A one-dimensional complex A₃B₂ with contact forces

The real line holds three bosons A of mass 4 and charge −1 and two bosons B of mass 3 and charge 1. H = Σpᵢ²/2mᵢ + Σgᵢⱼδ(xᵢ − xⱼ) over ten pairs (ħ = 1), with the charges' products g(AA) = 1, g(AB) = −1 and g(BB) = 1. Is A₃B₂ stable, and where is the bottom E of its spectrum?

Decimal bounds, including those on the margin of stability, are rounded outwards (lower ones down, upper ones up). Percentages come from the printed bounds.

A pair of reduced mass μ has the cusp exp(−κ|x|), with κ = −μg: κ(AA) = −1 × 2 = −2, κ(AB) = 1 × 12/7 = 12/7 and κ(BB) = −1 × 3/2 = −3/2. So AB is bound at −½ × 12/7 × 1 = −6/7.

Hall–Post: the internal kinetic energy is the sum of the pairs' relative ones with weights (mᵢ + mⱼ)/18, and each weight divides that pair's energy. Dropping the AA and BB repulsion leaves E ≥ −6 × (6/7)/(7/18) = −648/49 ≥ −13.2245.

Barta: E is at least the least Hψ/ψ of any positive ψ. The product ψ of the ten cusps cancels every δ, and decays in each gap at the rate a = Σκ of the pairs spanning it. With vᵢ = −∂ᵢ ln ψ/mᵢ, the six orderings up to reflection have
ordering | a | v | Hψ/ψ = −Σ½mv²
AAABB | −4/7, 20/7, 72/7, 51/14 | 1/7, −6/7, −13/7, 31/14, 17/14 | −2/49 − 72/49 − 338/49 − 2883/392 − 867/392 = −3523/196
AABAB | −4/7, 20/7, −5/14, 51/14 | 1/7, −6/7, 15/14, −1, 17/14 | −2/49 − 72/49 − 675/392 − 2 − 867/392 = −1459/196
AABBA | −4/7, 20/7, −5/14, −4/7 | 1/7, −6/7, 15/14, 1/14, −1/7 | −2/49 − 72/49 − 675/392 − 3/392 − 2/49 = −643/196
ABAAB | −4/7, −5/14, −5/14, 51/14 | 1/7, −1/14, 0, −1, 17/14 | −2/49 − 3/392 − 2 − 867/392 = −835/196
ABABA | −4/7, −5/14, −5/14, −4/7 | 1/7, −1/14, 0, 1/14, −1/7 | −2/49 − 3/392 − 3/392 − 2/49 = −19/196
BAAAB | 51/14, −5/14, −5/14, 51/14 | −17/14, 1, 0, −1, 17/14 | −867/392 − 2 − 2 − 867/392 = −1651/196
The least value, in AAABB, proves E ≥ −3523/196 ≥ −17.9745. The rate between A and A₂B₂ is −4/7, so ψ is not normalizable and is no trial state.

The v need not be a gradient. Squaring ∂ᵢ + mᵢvᵢ proves E ≥ −max Σ½mv² whenever the separation speeds of two neighbours, before and after their exchange, add up to at least −2g: −2 for AA, 2 for AB and −2 for BB. The optimum rounds to this, with v reversed and negated in mirror images.
ordering | v | Σ½mv²
AAABB | 0, 0, −0.95, 1.13, 0.13 | 3.7457
AABAB | −0.01, −1.01, 0.18, 0.1, 1.06 | 3.7944
AABBA | 0, −0.98, 0.67, −0.33, 0.71 | 3.7657
ABAAB | −0.75, −0.23, 0.58, −0.42, 1.01 | 3.7601
ABABA | −0.92, −0.35, 0, 0.35, 0.92 | 3.7531
BAAAB | −0.84, 0.64, 0, −0.64, 0.84 | 3.7552
In AABBA, for instance, AA has 2 × (−0.98) = −1.96, AB has 1.65 + 0.35 = 2 with ABABA, BB has 2 × (−1) = −2 and BA has 1.04 + 0.96 = 2 with AABAB. Hence E ≥ −3.7944.

For an upper bound, let the rate in a gap depend freely on the two groups that it separates: a = 1.7 for A–A₂B₂, 3.2 for B–A₃B, 4.4 for A₂–AB₂, 2 for AB–A₂B and 8 for B₂–A₃.
ordering | probability | v | Σ½mv² | contacts Σga
AAABB | 0.0313 | −0.425, −0.675, −0.9, 1.6, 16/15 | 8.439 | 1.7 + 4.4 − 8 + 3.2 = 1.3
AABAB | 0.1252 | −0.425, −0.675, 0.8, −0.3, 16/15 | 4.119 | 1.7 − 4.4 − 2 − 3.2 = −7.9
AABBA | 0.2357 | −0.425, −0.675, 0.8, 0.1, 0.425 | 2.609 | 1.7 − 4.4 + 2 − 1.7 = −2.4
ABAAB | 0.2754 | −0.425, −0.1, 0, −0.3, 16/15 | 2.263 | −1.7 − 2 + 2 − 3.2 = −4.9
ABABA | 0.2592 | −0.425, −0.1, 0, 0.1, 0.425 | 0.7525 | −1.7 − 2 − 2 − 1.7 = −7.4
BAAAB | 0.0732 | −16/15, 0.3, 0, −0.3, 16/15 | 3.773 | −3.2 + 2 + 2 − 3.2 = −2.4
The unrounded entries give E ≤ −2.4684, and sums of 3, 8 and 24 such functions, with identical particles told apart and then symmetrized, give −2.6444, −2.7222 and −2.7710 (5.7 s).

Against E ≤ −2.7710, relative gaps are 377% for Hall–Post, 549% for Barta and 36% for the unrounded v, whose bound is −3.7640 (9 ms). Dropping the AA repulsion lowers that to −5.764. Dropping the BB repulsion lowers that to −4.692. Uncertified, the optimum's multipliers (and the trial state) give probability 0.211 (0.263) to ABAAB, 0.211 (0.219) to AABBA and 0.087 (0.207) to ABABA, the trial state's three likeliest orderings, while ⟨δ⟩ is 0.10 (0.45) for AA, 1.38 (1.26) for AB and 0.47 (0.61) for BB.

The same bound on the fragments gives thresholds of at least −2.7194 for A + A₂B₂, at least −2.4593 for AB + A₂B, at least −2.1235 for B + A₃B, at least −1.4561 for A₂ + AB₂ and 0 for B₂ + A₃. So A₃B₂ is stable, by at least 0.0516, or about 1.9% of |E|.